Intermediate Hamiltonians for the attractive Hellmann potential

In the continuum in three dimensions, H = −½∇² + V(r) in atomic units, with V(r) = −(1 + e^(−2r))/r. Bound the lowest level E with ℓ = 0 and with ℓ = 1, by splitting off a solvable Coulomb Hamiltonian H₀ and projecting the rest on N functions. Errors, in brackets, are relative to the binding energy.

Bounds are rounded outwards (lower ones down, upper ones up), and the Sturmians' κ and Z in the safe direction. Errors come from the printed numbers.

Write H = H₀ + W with W > 0. By Cauchy–Schwarz, W ≥ Σ|i⟩(B⁻¹)ᵢⱼ⟨j| for any N functions, where Bᵢⱼ = ⟨i|1/W|j⟩. Bazley takes H₀'s lowest eigenstates, so the levels are bounded below by those of an N×N matrix, but capped at the first level of H₀ that is left out. Ritz's upper bound uses ⟨i|W|j⟩ in place of B⁻¹. Integrals and eigenvalues are enclosed in interval arithmetic, and errors are measured from the middle of a validated node count's interval. The tables give that matrix's lowest eigenvalue, the cap, and the resulting bounds.

For ℓ = 0, −0.93451895 < E < −0.93451894, and the next level is between −0.15905 and −0.15904. The base potential −2/r leaves W = 1/r − e^(−2r)/r. H₀'s levels begin −2, −0.5 and −2/9, and its first two reduced radial functions are r e^(−2r) and (1 − r)r e^(−r). In the first, ⟨1/W⟩ ≈ 0.987879, whose inverse 1.01227 replaces ⟨W⟩ = 10/9 ≈ 1.11111. For N = 2, with normalized functions, B ≈ [[0.987879, −0.231955], [−0.231955, 3.03199]] and B⁻¹ ≈ [[1.03079, 0.0788577], [0.0788577, 0.335849]].
N | matrix's lowest | cap | lower | Ritz | lower, next level
1 | −0.9877 | −0.5 | −0.988 (5.7%) | −0.888 (5.0%) | −0.500 (214%)
2 | −0.9769 | −2/9 | −0.977 (4.5%) | −0.915 (2.1%) | −0.223 (40%)
3 | −0.9743 | −1/8 | −0.975 (4.3%) | −0.918 (1.8%) | −0.1661 (4.4%)
4 | −0.9733 | −0.08 | −0.974 (4.2%) | −0.919 (1.7%) | −0.1659 (4.3%)
6 | −0.9725 | −2/49 | −0.973 (4.1%) | −0.920 (1.6%) | −0.1657 (4.2%)

Bound Coulomb states are not complete, but the Sturmians Sₙ, which are r e^(−κr) times Laguerre polynomials orthonormal in the weight 1/r, are. With a base −Z/r, they make H₀ + ½κ² diagonal, with entries κ(n + 1) − Z for n = 0, 1, …. Projecting W on Sₙ/r then proves E ≥ −½κ² if that diagonal plus B⁻¹ is positive, and no omitted entry is negative. Any Z ≥ 2 keeps W positive, and Z is taken about as large as the omitted entries allow. The Ritz column uses its own κ, at which −½κ² is its result. For N = 1, κ = 1.38 and Z = 2.75 give the entries −1.37 and 0.01, and B⁻¹ ≈ 1.37023 lifts the first to 0.00023. For N = 2, κ = 1.3685 and Z = 4.1 give the entries −2.7315, −1.363 and 0.0055. Then B ≈ [[0.3642185, 0.02674292], [0.02674292, 0.3528469]], and the sum [[0.0294696, −0.209259], [−0.209259, 1.48695]] has determinant 0.000030.
N | κ | Z | lower | Sturmian Ritz | time
1 | 1.38 | 2.75 | −0.953 (2.0%) | −0.876 (6.3%) | 30 ms
2 | 1.3685 | 4.1 | −0.9364 (0.20%) | −0.922 (1.3%) | 90 ms
3 | 1.36738 | 5.4 | −0.93487 (0.038%) | −0.9317 (0.30%) | 0.2 s
4 | 1.367171 | 6.8 | −0.934579 (0.0064%) | −0.93387 (0.069%) | 0.3 s
6 | 1.3671298 | 9.5 | −0.9345220 (0.00033%) | −0.934477 (0.0045%) | 0.5 s
From below, one Sturmian beats the best result with six bound states.

For ℓ = 1, −0.12860494 < E < −0.12860493, and the next level is between −0.056720 and −0.056719. With the base −2/r, H₀'s levels begin −0.5, −2/9 and −1/8, and its first two reduced radial functions are r²e^(−r) and (1 − r/3)r²e^(−2r/3). In the first, ⟨1/W⟩ ≈ 2.54336, whose inverse 0.393181 replaces ⟨W⟩ = 15/32 = 0.46875. For N = 2, with normalized functions, B ≈ [[2.54336, −0.864655], [−0.864655, 6.26030]] and B⁻¹ ≈ [[0.412552, 0.0569805], [0.0569805, 0.167607]].
N | matrix's lowest | cap | lower | Ritz | lower, next level
1 | −0.1068 | −2/9 | −0.223 (73%) | −0.031 (76%) | −0.223 (293%)
2 | −0.13033 | −1/8 | −0.1304 (1.4%) | −0.1269 (1.3%) | −0.1250 (120%)
3 | −0.13033 | −0.08 | −0.1304 (1.4%) | −0.1269 (1.3%) | −0.0800 (41%)
4 | −0.13032 | −1/18 | −0.1304 (1.4%) | −0.1271 (1.2%) | −0.05734 (1.1%)
6 | −0.13030 | −1/32 | −0.1303 (1.3%) | −0.1272 (1.1%) | −0.05734 (1.1%)
The cap sets the lower bound on E at N = 1.

The deeper base −4/r, tuned for N = 6, has the levels −2, −8/9 and −0.5. In its lowest state, ⟨1/W⟩ ≈ 0.429655, whose inverse 2.32745 replaces ⟨W⟩ = 227/81 ≈ 2.80247. For N = 2, with normalized functions, B ≈ [[0.4296547, −0.1434287], [−0.1434287, 1.044616]] and B⁻¹ ≈ [[2.43925, 0.334916], [0.334916, 1.00327]].
N | matrix's lowest | cap | lower | Ritz | lower, next level
1 | 0.3275 | −8/9 | −0.889 (591%) | 0.803 (724%) | −0.889 (1470%)
2 | −0.0954 | −0.5 | −0.500 (289%) | −0.076 (41%) | −0.500 (782%)
3 | −0.127653 | −0.32 | −0.320 (149%) | −0.1258 (2.2%) | −0.320 (464%)
4 | −0.128886 | −2/9 | −0.223 (73%) | −0.12831 (0.23%) | −0.223 (293%)
6 | −0.128891 | −1/8 | −0.12890 (0.23%) | −0.12831 (0.23%) | −0.1250 (120%)
The cap sets the lower bound on E at N = 1, 2, 3 and 4.

With Sturmians, the entries are κ(n + 2) − Z. For N = 1, κ = 0.667 and Z = 2 give the entries −0.666 and 0.001, and B⁻¹ ≈ 0.969439 lifts the first to 0.30. For N = 2, κ = 0.5077 and Z = 2.03 give the entries −1.0146, −0.5069 and 0.0008. Then B ≈ [[0.98519683, 0.019696020], [0.019696020, 0.99960612]], and the sum [[0.00082559, −0.020008], [−0.020008, 0.49389]] has determinant 7.4×10⁻⁶.
N | κ | Z | lower | Sturmian Ritz | time
1 | 0.667 | 2 | −0.223 (73%) | −0.12821 (0.31%) | 40 ms
2 | 0.5077 | 2.03 | −0.12888 (0.21%) | −0.12836 (0.19%) | 0.1 s
3 | 0.50734 | 2.53 | −0.128697 (0.072%) | −0.12845 (0.12%) | 0.2 s
4 | 0.507236 | 3 | −0.128645 (0.031%) | −0.128514 (0.071%) | 0.2 s
6 | 0.507175 | 4 | −0.1286133 (0.0065%) | −0.128574 (0.024%) | 0.7 s
From below, two Sturmians beat the best result with six bound states.